Conditions for an energy difference from 2-RDM bounds: the valence electrons of VH⁺ at 1.48 Å

VH⁺, with its nuclei 1.48 Å apart along z. We keep 5 electrons in 7 atom-centred combinations of ROHF/def2-SVP orbitals of the doublet, and freeze the other 18. They are 1 = sd(V→H), 2 = s(H), 3 = dyz(V), 4 = dx²−y²(V), 5 = sd(V), 6 = dxz(V), 7 = dxy(V).

H = Σ h_pq E_pq + ½ Σ (pq|rs)(E_pq E_rs − δ_qr E_ps), where E_pq = a_p†a_q + b_p†b_q, and a and b annihilate up and down electrons. Our bounds are for this finite model, defined by these rounded integrals, with h_pq = h_qp, (pq|rs) = (qp|rs) = (rs|pq) and all others zero. Repulsion integrals under 4 were replaced by their mean field. All energies are in millihartree.
h11 = −2200, h22 = −2129, h33 = −2779, h44 = −2723, h55 = −2238, h66 = −2742, h77 = −2704, h12 = −189, h14 = 191, h15 = 572, h24 = −4, h25 = −63, h45 = 144
(11|11) = 417, (11|22) = 308, (11|33) = 504, (11|44) = 482, (11|55) = 397, (11|66) = 496, (11|77) = 476, (22|22) = 674, (22|33) = 345, (22|44) = 324, (22|55) = 292, (22|66) = 347, (22|77) = 321, (33|33) = 715, (33|44) = 647, (33|55) = 508, (33|66) = 646, (33|77) = 646, (44|44) = 703, (44|55) = 488, (44|66) = 650, (44|77) = 662, (55|55) = 416, (55|66) = 484, (55|77) = 490, (66|66) = 685, (66|77) = 633, (77|77) = 685
(12|12) = 15, (13|13) = 17, (14|14) = 23, (15|15) = 81, (16|16) = 19, (17|17) = 14, (23|23) = 6, (25|25) = 6, (26|26) = 7, (34|34) = 29, (35|35) = 11, (36|36) = 27, (37|37) = 27, (45|45) = 26, (46|46) = 23, (47|47) = 16, (56|56) = 14, (57|57) = 22, (67|67) = 26
(11|12) = −7, (11|14) = −40, (11|15) = −121, (11|24) = 4, (11|25) = 16, (11|45) = −23, (22|12) = 38, (22|14) = −18, (22|15) = −57, (22|24) = −14, (22|25) = −16, (22|45) = −6, (33|12) = −10, (33|14) = −53, (33|15) = −179, (33|24) = 5, (33|25) = 28, (33|45) = −53, (44|12) = −11, (44|14) = −59, (44|15) = −161, (44|24) = 12, (44|25) = 28, (44|45) = −50, (55|12) = −6, (55|14) = −31, (55|15) = −116, (55|25) = 20, (55|45) = −36, (66|12) = −7, (66|14) = −62, (66|15) = −168, (66|24) = 11, (66|25) = 25, (66|45) = −34, (77|12) = −10, (77|14) = −50, (77|15) = −157, (77|24) = 9, (77|25) = 28, (77|45) = −53
(12|15) = 5, (13|34) = −10, (13|67) = 8, (14|15) = 23, (14|45) = −4, (15|25) = −10, (15|45) = 16, (16|37) = 10, (16|46) = 7, (16|56) = −9, (17|36) = −6, (17|57) = −9, (25|45) = −4, (27|57) = 4, (34|67) = −13, (36|47) = 4, (36|57) = 11, (37|46) = 10, (37|56) = −6, (46|56) = −6

Let Δ be the energy of the lowest triplet with 4 electrons less that of the lowest doublet with 5, which is an ionization energy within these orbitals. The difference of two lower bounds only estimates Δ. A rigorous window takes each lower bound against the other state's upper bound, so its width is the sum of the two gaps. Which conditions narrow it? The variational 2-RDM (two-electron reduced density matrix) lower bound, or bootstrap, is a semidefinite program. Its unknowns are the one- and two-body moments (expectation values), and it minimizes ⟨H⟩ under conditions that the true state meets. The moments that it finds, the minimizer, need not be those of any state. They can be taken real, and averaged over spin rotations and the changes of orbitals' signs that leave H unchanged. For an open shell, averaging over rotations makes the program smaller but the bound weaker. We start with the sum rules ⟨N⟩ = 5, ⟨E_pq N⟩ = 5⟨E_pq⟩ and ⟨S²⟩ = ¾ for the doublet, or ⟨N⟩ = 4, ⟨E_pq N⟩ = 4⟨E_pq⟩ and ⟨S²⟩ = 2 for the triplet, and with ⟨O†O⟩ ≥ 0 for every O that removes two electrons (the P condition), adds two (Q) or moves one (G). At each step we try further conditions, going on to larger ones, up to a limit, if none gains much. We shortlist them by their results, and from that list keep for both states the cheapest that narrows the window at least nine tenths as much as the best. Where a cost differs between the states we give the larger.

For orbital 1, say, α1 = a1†a1, β1 = b1†b1, α1′ = 1 − α1, n1 = E11, q1 = n1 − 1, S1 is its spin, and s1 and d1 project on single and double occupation. Numbers are computed in floating point unless they are called proved. Proved bounds are rounded outwards. Unproved energies and gains can be off by 1 in their last digit, as we round them so that they add up. Working uses the printed numbers, an expectation value given without working uses the unrounded moments, and a 0 may be a small number rounded.

The upper bounds come from trial states. Their main configurations are given as the number of electrons in each orbital, with their weights rounded down.
With 5 electrons, the lowest doublet eigenvector is at −8198.524, with 1121000 37.6%, 0221000 26.1%, 1101020 7.6%, 2021000 5.3%, 1110011 5.2%, 0201020 4.9%.
With 4 electrons, the lowest triplet eigenvector is at −7676.488, with 1111000 40.8%, 0111100 23.7%, 2011000 9.8%, 0211000 6.7%, 1011100 5.4%, 1110100 2.8%.
They put Δ at 522.036.

Step 1. P, Q and G leave gaps of 39.887 and 13.322. So the difference of the two lower bounds has an error of +26.565, and the window on Δ has width 53.209.

We look at the doublet. We show a few of the moments, rounded, in units of 10⁻³. We mostly pick ones that differ a lot from the trial state's, or that a test below depends on.
moment | meaning | trial state | minimizer
q3 | excess electrons in dyz(V) | 506 | 12
s3 | dyz(V) singly occupied | 100 | 731
q4n5 | excess electrons in dx²−y²(V) times electrons in sd(V) | −26 | −101
q4n7 | excess electrons in dx²−y²(V) times electrons in dxy(V) | −116 | −322
E51 | an electron from sd(V→H) to sd(V) | −50 | −117
E43² | a pair from dyz(V) to dx²−y²(V) | −3 | −207
E73E46 | electrons from dyz(V) to dxy(V) and from dxz(V) to dx²−y²(V) | 41 | −173
Against the trial state, the minimizer changes the terms of H that move no electrons by −16.73. Among the others, it saves most on moving an electron from sd(V→H) to sd(V) (−10.10), then two electrons from dyz(V) and dxz(V) to dx²−y²(V) and dxy(V) (−8.49), then two electrons from dyz(V) and dx²−y²(V) to dxz(V) and dxy(V) (−6.92).

To find the numbered tests, we scan thousands of simple inequalities at the minimizer, and pick a few that it breaks, favouring short ones with a large estimated gain.

(1) An orbital that is empty or doubly occupied acts as a spin ½ (Anderson's pseudospin), which adding a pair flips. W = ¼[(n3 − 1)(n4 − 1) − (E34² + E43²)] is a product of the pseudospins of dyz(V) and dx²−y²(V). It is ¼ or −¾ if neither is singly occupied, and otherwise 0. So W ≤ ¼(1 − s3).
⟨¼(1 − s3) − W⟩ = ⟨¼ − ¼ s3 − ¼ q3q4 + ½ E43²⟩ = 250 − ¼(731) − ¼(168) + ½(−207) ≈ −78, which is impossible. The trial state gives 220.

(2) X = α4 + β4 + β5 + α7 + β7 − 1 takes integer values, so X(X − 1) ≥ 0.
⟨½X(X − 1)⟩ = ⟨1 − α4 − β4 − β5 − α7 − β7 + α4β4 + α4β5 + β4β5 + α4α7 + β4α7 + α4β7 + β4β7 + β5α7 + β5β7 + α7β7⟩ = 1000 − 426 − 426 − 99 − 220 − 220 + 93 + 35 + 13 + 36 + 23 + 23 + 36 + 12 + 11 + 35 = −74, which is impossible. The trial state gives 45. Mixing in 74/119 ≈ 62% of the trial state would repair it, so alone it can close at most that much of the gap.

We look at the triplet.
moment | meaning | trial state | minimizer
q3 | excess electrons in dyz(V) | −71 | −315
s3 | dyz(V) singly occupied | 929 | 684
q4n6 | excess electrons in dx²−y²(V) times electrons in dxz(V) | −47 | −177
q4n7 | excess electrons in dx²−y²(V) times electrons in dxy(V) | −46 | −198
E51 | an electron from sd(V→H) to sd(V) | −447 | −437
Against the trial state, the minimizer changes the terms of H that move no electrons by −9.81. Among the others, it saves most on moving an electron from sd(V→H) to sd(V) (−6.45), then two electrons from dyz(V) and dxz(V) to dx²−y²(V) and dxy(V) (−2.84), then two electrons from dx²−y²(V) and dxz(V) to dyz(V) and dxy(V) (−2.48).

(3) X = q4 + n6 + n7, the electrons in dx²−y²(V), dxz(V) and dxy(V) less 1, takes integer values, so X² ≥ X.
⟨X⟩ = ⟨q4 + n6 + n7⟩ = −226 + 313 + 280 = 367
⟨X²⟩ = ⟨1 + n6 + n7 − s4 + 2 d6 + 2 d7 + 2 q4n6 + 2 q4n7 + 2 n6n7⟩ = 1000 + 313 + 280 − 748 + 2(2) + 2(1) + 2(−177) + 2(−198) + 2(101) = 303
⟨½X(X − 1)⟩ = ½(303) − ½(367) = −32, which is impossible. The trial state gives 68. So alone it can close at most 32/100 ≈ 32% of the gap.

Erdahl's T1 condition is ⟨O†O + OO†⟩ ≥ 0 for any sum O of products of three annihilators. The three-body terms cancel. T2 is like T1, but for products of a creator followed by two annihilators. T2′ extends T2 by letting each of its two squares add its own single annihilators, on any of the same orbitals, to O. Braces limit O to some orbitals. Three sets in braces give the orbitals for each of O's three factors. Doublet or quartet limits O to that spin. We can ask that a few orbitals have a positive reduced density matrix, with only the electron numbers and spins that the other orbitals can complete. Its higher moments are new unknowns, shared with any other condition on those orbitals.
A condition's cost is its number of Lagrange multipliers: one for an equation or inequality, and r(r + 1)/2 for each spin block with r rows, which makes 3724 for P, Q and G. Its gain is the rise in the bound when we add it and solve again.
To search for good orbitals for a type of condition, we estimate the gains of many choices for one state, solve with up to three of the most promising, and list the best for that state. Other candidates may just take the orbitals of a numbered test. In all we solve with 28 conditions, and list 13. From a long list like this one we also drop some at random, but never the best of all for that state.
condition | cost | doublet's gain | triplet's gain | error | width
(2) alone | 1 | 0.504 | 0.000 | +26.061 | 52.705
(3) alone | 1 | 0.000 | 0.307 | +26.872 | 52.902
density matrix of {3,4} | 15 | 0.782 | 0.000 | +25.783 | 52.427
(1) for every choice of orbitals | 42 | 0.636 | 0.000 | +25.929 | 52.573
density matrix of {4,5,7} | 104 | 0.759 | 0.000 | +25.806 | 52.450
density matrix of {4,6,7} | 104 | 0.567 | 0.307 | +26.305 | 52.335
doublet T1 on {3,4,6}{3,4,7}{3,4,7} | 153 | 0.962 | 0.000 | +25.603 | 52.247
density matrices of {1,2,4} and {2,4,5} | 208 | 0.927 | 2.360 | +27.998 | 49.922
T1 on {1,2}{1,2,5}{2,3,4,5,6} | 583 | 2.363 | 0.026 | +24.228 | 50.820
density matrix of {3,4,6,7} | 847 | 10.388 | 0.331 | +16.508 | 42.490
T1 on {1,2,3,4,5,6} | 2695 | 3.777 | 0.813 | +23.601 | 48.619
T2 on {3,4,5,6,7}†{3,4,6,7}{3,4,6,7} | 3705 | 5.812 | 0.000 | +20.753 | 47.397
T2′ on {3,4,5,6,7}†{3,4,6,7}{3,4,6,7} | 4560 | 8.429 | 0.155 | +18.291 | 44.625
We keep the density matrix of {3,4,6,7}, and the gaps become 29.499 and 12.991.

Step 2. The doublet has the larger gap.
moment | meaning | trial state | minimizer
n5 | electrons in sd(V) | 39 | 417
q3 | excess electrons in dyz(V) | 506 | −230
q1q6 | excess electrons in sd(V→H) times excess electrons in dxz(V) | 175 | 19
S1·S2 | spin correlation of sd(V→H) and s(H) | −401 | −432
E51 | an electron from sd(V→H) to sd(V) | −50 | −158

The negative eigenvalues of the whole T1 matrix, over spin orbitals, add up to −462 in those units, with most weight on products of the orbitals 126 (20%), 125 (9%), 256 (8%) and 235 (7%). Those of T2 add up to −3741, led by 4†12 (3%), 3†12 (3%), 7†12 (2%) and 5†56 (2%).

(4) This tests the amplitude for moving an electron from sd(V→H) to dx²−y²(V) with the T1 operators u = a1a2a6, v = a2a3a7 and w = a2a4a6, writing (u,v) for ⟨u†v + vu†⟩.
(u,u) = ⟨α1α2α6 + α1′α2′α6′⟩ = ⟨1 − α1 − α2 − α6 + α1α2 + α1α6 + α2α6⟩ = 1000 − 370 − 605 − 343 + 8 + 106 + 195 = −9, which is already impossible
(v,v) = ⟨α2α3α7 + α2′α3′α7′⟩ = ⟨1 − α2 − α3 − α7 + α2α3 + α2α7 + α3α7⟩ = 1000 − 605 − 385 − 165 + 227 + 96 + 47 = 215
(w,w) = ⟨α2α4α6 + α2′α4′α6′⟩ = ⟨1 − α2 − α4 − α6 + α2α4 + α2α6 + α4α6⟩ = 1000 − 605 − 424 − 343 + 240 + 195 + 138 = 201
(u,v) = ⟨−a3†a7†a6a1⟩ = 21
(u,w) = ⟨a4†a1 − a4†a1α2 − a4†a1α6⟩ = −33 − 1 − 1 = −35
(v,w) = ⟨a3†a7†a6a4⟩ = 54
For O = 5u − v + w, (O,O) = 25(−9) + 215 + 201 − 10(21) + 10(−35) − 2(54) = −477, which is impossible. The trial state gives 126. So alone it can close at most 477/603 ≈ 79% of the gap.

(5) This tests the amplitude for moving an electron from sd(V→H) to dx²−y²(V) with the T2 operators u = b4†a1a2, v = b3†a2a3 and w = b5†a1a5.
(u,u) = ⟨α1α2β4′ + α1′α2′β4⟩ = ⟨β4 + α1α2 − α1β4 − α2β4⟩ = 424 + 8 − 169 − 274 = −11, which is already impossible
(v,v) = ⟨α2α3β3′ + α2′α3′β3⟩ = ⟨β3 + α2α3 − α2β3 − α3β3⟩ = 385 + 227 − 243 − 146 = 223
(w,w) = ⟨α1α5β5′ + α1′α5′β5⟩ = ⟨β5 + α1α5 − α1β5 − α5β5⟩ = 209 + 74 − 69 − 77 = 137
(u,v) = ⟨a3†b4†b3a1⟩ = 28
(u,w) = ⟨−a5†b4†b5a2⟩ = −15
(v,w) = 0
For O = 8u − v + w, (O,O) = 64(−11) + 223 + 137 − 16(28) + 16(−15) − 2(0) = −1032, which is impossible. The trial state gives 446.

We solve with 30 conditions, and list 11.
condition | cost | doublet's gain | triplet's gain | error | width
(4) alone | 1 | 0.436 | 0.000 | +16.072 | 42.054
(5) with any coefficients | 6 | 0.502 | 0.000 | +16.006 | 41.988
T2′ on {4}†{1,2}{1,2,4,5} | 225 | 0.756 | 0.432 | +16.184 | 41.302
doublet T1 on {6,7}{1,2,4,5}{1,2,4,5} | 528 | 0.268 | 0.628 | +16.868 | 41.594
T1 on {1,4,5}{2,4,6}{1,2,5,6} | 721 | 3.377 | 0.365 | +13.496 | 38.748
doublet T1 on {1,2,4,5,6} | 820 | 3.056 | 0.613 | +14.065 | 38.821
T1 on {1,2,5}{2,3,6}{1,4,5,7} | 1872 | 4.631 | 0.483 | +12.360 | 37.376
T1 on {1,2,3,4,5,6} | 2695 | 4.454 | 0.790 | +12.844 | 37.246
T2 on {1,2,4,5,6}†{1,4,6}{2,4,6} | 2950 | 1.608 | 0.650 | +15.550 | 40.232
T1 on {1,2,3,4}{1,2,5,6}{1,4,5,6,7} | 4566 | 5.942 | 0.655 | +11.221 | 35.893
all of T1 | 6958 | 6.727 | 1.354 | +11.135 | 34.409
We keep all of T1, and the gaps become 22.772 and 11.637.

Step 3. The doublet has the larger gap.
moment | meaning | trial state | minimizer
q3 | excess electrons in dyz(V) | 506 | −193
s3 | dyz(V) singly occupied | 100 | 546
q3n5 | excess electrons in dyz(V) times electrons in sd(V) | −25 | −308
S1·S4 | spin correlation of sd(V→H) and dx²−y²(V) | 18 | −25
E51 | an electron from sd(V→H) to sd(V) | −50 | −125

(6) This tests the amplitude for moving an electron from sd(V→H) to dx²−y²(V) with the T2 operators u = b4†a1a2, v = b3†a2a3 and w = b4†a2a4.
(u,u) = ⟨α1α2β4′ + α1′α2′β4⟩ = ⟨β4 + α1α2 − α1β4 − α2β4⟩ = 432 + 14 − 169 − 283 = −6, which is already impossible
(v,v) = ⟨α2α3β3′ + α2′α3′β3⟩ = ⟨β3 + α2α3 − α2β3 − α3β3⟩ = 403 + 244 − 252 − 130 = 265
(w,w) = ⟨α2α4β4′ + α2′α4′β4⟩ = ⟨β4 + α2α4 − α2β4 − α4β4⟩ = 432 + 247 − 283 − 123 = 273
(u,v) = ⟨a3†b4†b3a1⟩ = 31
(u,w) = ⟨−a4†a1α2 + a4†a1β4⟩ = −(−4) + 24 = 28
(v,w) = ⟨−a3†b4†b3a4⟩ = 8
For O = 9u − v − w, (O,O) = 81(−6) + 265 + 273 − 18(31) − 18(28) + 2(8) = −994, which is impossible. The trial state gives 806.

(7) X = α1 + α2 + α3 + α5 − 1 takes integer values, so X(X − 1) ≥ 0.
⟨½X(X − 1)⟩ = ⟨1 − α1 − α2 − α3 − α5 + α1α2 + α1α3 + α1α5 + α2α3 + α2α5 + α3α5⟩ = 1000 − 371 − 610 − 403 − 202 + 14 + 141 + 69 + 244 + 102 + 6 = −10, which is impossible. The trial state gives 5.9. So alone it can close at most 10/15.9 ≈ 63% of the gap.

condition | cost | doublet's gain | triplet's gain | error | width
(7) alone | 1 | 0.181 | 0.000 | +10.954 | 34.228
density matrix of {1,2,3,5} | 847 | 0.750 | 2.019 | +12.404 | 31.640
T2 on {1,2,3,4} | 2380 | 0.398 | 0.642 | +11.379 | 33.369
T2′ on {1,3,4,5,6}†{2,4,5}{1,3,4,5,6} | 11983 | 3.180 | 3.317 | +11.272 | 27.912
We keep T2′ on {1,3,4,5,6}†{2,4,5}{1,3,4,5,6}, and the gaps become 19.592 and 8.320.

Step 4. The doublet has the larger gap.
moment | meaning | trial state | minimizer
q2 | excess electrons in s(H) | 294 | 221
q3 | excess electrons in dyz(V) | 506 | −210
s6 | dxz(V) singly occupied | 100 | 549
q2n7 | excess electrons in s(H) times electrons in dxy(V) | 46 | 105
E51 | an electron from sd(V→H) to sd(V) | −50 | −131

(8) This tests the amplitude for moving an electron from s(H) to sd(V) with the T2 operators u = b7†a1a2, v = b7†a1a5 and w = b5†a2a7.
(u,u) = ⟨α1α2β7′ + α1′α2′β7⟩ = ⟨β7 + α1α2 − α1β7 − α2β7⟩ = 214 + 14 − 95 − 148 = −15, which is already impossible
(v,v) = ⟨α1α5β7′ + α1′α5′β7⟩ = ⟨β7 + α1α5 − α1β7 − α5β7⟩ = 214 + 67 − 95 − 18 = 168
(w,w) = ⟨α2β5′α7 + α2′β5α7′⟩ = ⟨β5 − α2β5 + α2α7 − β5α7⟩ = 193 − 108 + 119 − 18 = 186
(u,v) = ⟨a5†a2α1 − a5†a2β7⟩ = 20 − (−16) = 36
(u,w) = ⟨a7†b7†b5a1⟩ = 12
(v,w) = 0
For O = 11u − 2v − w, (O,O) = 121(−15) + 4(168) + 186 − 44(36) − 22(12) + 4(0) = −2805, which is impossible. The trial state gives 683.

(9) X = α1 + α2 − β7 takes integer values, so X(X − 1) ≥ 0.
⟨½X(X − 1)⟩ = ⟨β7 + α1α2 − α1β7 − α2β7⟩ = 214 + 14 − 95 − 148 = −15, which is impossible. The trial state gives 5.3. So alone it can close at most 15/20.3 ≈ 74% of the gap.

We solve with 11 conditions, and list 8.
condition | cost | doublet's gain | triplet's gain | error | width
(9) alone | 1 | 0.355 | 0.000 | +10.917 | 27.557
(9) for every choice of orbitals | 105 | 0.355 | 0.000 | +10.917 | 27.557
T2 on {5,7}†{1,7}{2,5} | 172 | 1.234 | 0.011 | +10.049 | 26.667
density matrices of {1,2,4,7} and {1,2,5,7} | 1694 | 2.317 | 1.778 | +10.733 | 23.817
T2 on {1,2,5,7} | 2380 | 1.334 | 0.409 | +10.347 | 26.169
T1 on {1,2,3,4,5,6} | 2695 | 0.000 | 0.000 | +11.272 | 27.912
T2 on {3,6,7}†{1,2,4,5}{1,2,5,6,7} | 5274 | 1.871 | 1.218 | +10.619 | 24.823
T2 on {1,2,4,5,7}†{1,2,5,7}{1,3,6,7} | 12015 | 2.062 | 0.771 | +9.981 | 25.079
We keep the density matrices of {1,2,4,7} and {1,2,5,7}, and the gaps become 17.275 and 6.542.

In one more step we find no promising test that differs much from the earlier ones. We solve with 4 conditions, but the one that we would keep narrows the window by only 4%. We stop without it.

For comparison, P, Q and G would leave 32.115 and 11.988 with all of T1 at a cost of 6958, or 10.243 and 0.602 with all of T2′ at a cost of 74781.

For the member of the multiplet with Sz = S, which S₊ annihilates, instead of the average over rotations, P, Q and G alone would cost 10675 and leave an energy gap of 26.302 for the doublet and 5.284 for the triplet.

For the conditions that we kept, the Lagrange multipliers write H as a constant plus terms with nonnegative expectation values (a sum-of-squares certificate, too long to print). Rounding them and the trial states, checking in exact arithmetic and rounding the result outwards proves −8215.799 ≤ E(doublet) ≤ −8198.523 and −7683.031 ≤ E(triplet) ≤ −7676.488.
So 515.492 ≤ Δ ≤ 539.311.